Exactly solvable pieces for the spin-1/2 Heisenberg model on the anisotropic honeycomb lattice, J = (1, 3/4)

Spins 1/2 sit on the infinite anisotropic honeycomb lattice. Its 2D cell has two sites (A1, A2), and A2(−1,0) is A2 shifted by (−1,0) cells. Each cell's three bonds form two symmetry classes:
class 1, J₁ = 1: A1–A2, A1–A2(−1,0) (making chains)
class 2, J₂ = 3/4: A1–A2(0,−1) (making dimers)
H = Σ J Sᵢ·Sⱼ counts each bond once, with ħ = 1. Bound the ground-state energy per site, e.

Decimal bounds are rounded outwards (lower ones down, upper ones up). Gaps and percentages come from the printed numbers.

Let cₖ be the mean of ⟨S·S⟩ over class k. The classes have 1 and 1/2 bonds per site, so e = c₁ + (3/8)c₂. An operator inequality on a small piece, averaged over its symmetry copies, constrains c₁ and c₂ in any state. Minimizing e under such constraints gives a lower bound. A piece's sites are numbered as listed, and a sum of spins shares its letter with its quantum number.

Single bonds allow −3/4 ≤ c₁, c₂ ≤ 1/4, so e ≥ −33/32, with the optimum c = (−3/4, −3/4).

Stars.
(a) On the two-arm star {A1, A2, A2(−1,0)}, K = S₂+S₃ and T = S₁+K give S₁·K = (1/2)T(T+1) − (1/2)K(K+1) − 3/8, with minimum −1 at (K, T) = (1, 1/2) (next 0 at (0, 1/2), then 1/2 at (1, 3/2)). Its two bonds of class 1 give 2c₁ ≥ −1, which the last optimum's −3/2 violates.
(b) On the three-arm star {A1, A2, A2(−1,0), A2(0,−1)}, K = S₂+S₃+S₄ and T = S₁+K give S₁·K = (1/2)T(T+1) − (1/2)K(K+1) − 3/8, with minimum −5/4 at (K, T) = (3/2, 1) (next −3/4 at (1/2, 0), then 1/4 at (1/2, 1)). Its bonds 1–2, 1–3 (class 1) and 1–4 (class 2) give 2c₁ + c₂ ≥ −5/4, which the last optimum's −9/4 violates.
By (a) and (b), e = (1/8)(2c₁) + (3/8)(2c₁ + c₂) ≥ −1/8 − 15/32 = −19/32, now at c = (−1/2, −1/4).

Trial states give upper bounds.
Put A2 down and A1 up in every cell. Then 2 of 2 and 1 of 1 bonds are antiparallel, so c = (−1/4, −1/4) and e ≤ −11/32 = −0.34375.
On each antiparallel bond, with i up and j down, now apply exp(−2iθ SˣᵢSʸⱼ), and write s = sin θ, u = cos θ. These gates commute, and a partner of spin S shortens a site's mean spin by u^(2S). Summing 2S over a site's partners gives m = 3. With g = uᵐ⁻¹, a gated bond's ⟨S·S⟩ is multiplied by gᵢgⱼ + s(gᵢ + gⱼ):
  c₁ = −(1/4)u⁴ − (1/2)su²
  c₂ = −(1/4)u⁴ − (1/2)su²
At s = 0.36, c ≈ (−0.3461, −0.3461) and e ≤ −0.4758.
Or isolate the bond {A1, A2}, repeated in every cell. Rotation-averaged ground states make all other bonds vanish. So e ≤ (−3/4)/2 = −3/8 = −0.375.

Each row keeps the pieces above it, except in the last column. Gaps run from the exact fractions above to the −0.4758 of the gated state, relative to its magnitude.
pieces added | inequalities kept for these pieces (the strongest for each left side) | e ≥ | gap | e ≥ from these and single bonds
single bonds | 4 | −1.0313 | 117% | −1.0313
stars | 3 | −0.5938 | 25% | −0.5938
Of the inequalities kept in all rows together, one isn't printed above, as no bound in the table needs it.

So −0.5938 ≤ e ≤ −0.4758. The gated state leaves slack 0.3078 in (a) and 0.2117 in (b). Multiplied by 1/8 and 3/8, that is 33% and 67% of the gap of 0.1180. With e ≤ −0.4758, the inequalities above force −0.500 ≤ c₁ ≤ −0.194; c₂ ≤ 0.065.

Varying J₂ alone needs no new inequality. The bound is then a broken line:
J₂ | optimal c | e ≥
0 to 1 | (−1/2, −1/4) | −1/2 − (1/8)J₂
1 to 2 | (−1/4, −3/4) | −1/4 − (3/8)J₂